Bosons with frustrated hopping on the square lattice with diagonals at filling 1/4

Each site of the infinite square lattice with diagonals (both diagonals of every square are bonds) holds any number of bosons, n = b†b. A site has 4 side bonds and 4 diagonal bonds.
H = Σ_side K_ij + ¼ Σ_diagonal K_ij + Σ u_i, with K_ij = b_i†b_j + h.c. and u = 6n(n − 1).
Bound e, the lowest energy per site at mean density ⟨n⟩ = 1/4.

Bounds and percentage ranges are rounded outwards (lower ends down, upper ends up). Gaps and other percentages come from the printed numbers.

Anderson's bound writes H as a sum of overlapping cluster Hamiltonians h, each at least its lowest level. A chemical potential handles the density: replacing u by v = u + 5n shifts e by 1.25. Each h conserves N = Σ n, so small N can be diagonalized (levels at or near the minimum are rounded down, to certified floors). For the tail of large N, h is bounded by a sum of one-site floors, since ±K_ij ≤ n_i + n_j.
A side bond has h = K₁₂ + 0.2(v₁ + v₂). On |0, 2⟩, |1, 1⟩, |2, 0⟩ it is [4.4, √2, 0; √2, 2, √2; 0, √2, 4.4]. For N = 0…2 the lowest levels are 0, −0.0001, 0.868. For whole n the floor is 1.2n² − 1.2n ≥ 0 on each end, so h ≥ 0 for all N.
A diagonal bond has 1/4 times the h of a side bond.
So e ≥ −1.25 + 2 × (−0.0001) + 2 × (−0.0001) ≥ −1.251.

Trial states bound e from above. The best Gutzwiller product of one-site states that was found has probabilities P(0), P(1), … ≈ 0.754, 0.243, 0.003, <0.001, … with |⟨b⟩| = 0.47; its phases are optimized over a 2-site cell. From its unrounded amplitudes, on-site energy 0.0429 and hopping −0.6617 give e ≤ −0.618. Products of clusters of 2 sites, holding 1/4 of the side bonds, give −0.626. Those of 3 sites, holding 1/3 of the side bonds and 1/6 of the diagonal bonds, give −0.629. Those of 4 sites, holding 1/2 of the side bonds and 1/4 of the diagonal bonds, give −0.634.

In the table, a cluster's bonds first have equal weights within a class, each with its share of its ends. Then each u, n and bond gets its own weight. The chemical potential is optimized for every entry. Sectors up to the listed N are certified one by one. A 4-clique is four mutually bonded sites, and also counts as two triangles on one bond. Gaps from the reweighted bounds to −0.634 are relative to T = 0.668, the size of the hopping energy in the cluster product.
clusters | sites | N ≤ | states in the largest sector | e ≥ (equal) | e ≥ (reweighted) | gap | seconds
bonds | 2, 2 | 24 | 25 | −1.251 | −1.251 | 92% | 0.2
pairs of adjacent bonds of one class | 3, 3 | 4 | 15 | −1.251 | −1.251 | 92% | 0.07
triangles | 3 | 4 | 15 | −0.834 | −0.751 | 18% | 0.04
4-cliques | 4 | 5 | 56 | −0.751 | −0.751 | 18% | 0.03
two triangles on one bond | 4, 4, 4 | 5 | 56 | −0.808 | −0.751 | 18% | 0.2

Once averaged over the lattice's symmetries, a state has the same ⟨n⟩, ⟨u⟩ and ⟨K⟩ throughout each class, and reweighting exploits that. The optimum of the equally weighted triangles has these uncertified averages:
part | averages | its best share of the class's u or K
α: 2 sites of degree 2 | ⟨n⟩ = 0.16, ⟨u⟩ = 0.000 | 0.60
β: 1 site of degree 2 | ⟨n⟩ = 0.37, ⟨u⟩ = 0.000 | 0.40
2 side bonds α–β | ⟨K⟩ = −0.49 | 1.00
1 diagonal bond α–α | ⟨K⟩ = 0.33 | 1.00
After reweighting, ⟨u⟩ = 0.000 on sites, ⟨K⟩ = −0.50 on side bonds and ⟨K⟩ = 0.50 on diagonal bonds. Leaving the weights of n or of u unoptimized gives −0.834 or −0.751. With all weights free, also making equivalent sites agree on every P(n) up to n = 4 adds nothing visible. At the reweighted optimum (−0.751) the 3-site cluster has N = 0 and 1 with weights 0.25 and 0.75, and P(n) ≈ 0.750, 0.250, <0.001, … on a site of degree 2, against 0.753, 0.244, 0.003, <0.001, … in the cluster product. Thus −0.751 ≤ e ≤ −0.634, and the Gutzwiller bound is too high by 2.3% to 20% of T.

With the hopping scaled by s, using reweighted triangles:
s | e ≥ | Gutzwiller e ≤ | its largest |⟨b⟩|
1/4 | −0.188 | −0.144 | 0.45
1/2 | −0.376 | −0.297 | 0.46
3/4 | −0.563 | −0.455 | 0.46
5/4 | −0.938 | −0.786 | 0.47
3/2 | −1.126 | −0.956 | 0.48
2 | −1.501 | −1.303 | 0.48
As e is concave in s, the true hopping energy at s = 1 is at least (−1.501 + 0.634)/1 = −0.867 and at most (−0.634 + 0.188)/0.75 < −0.594.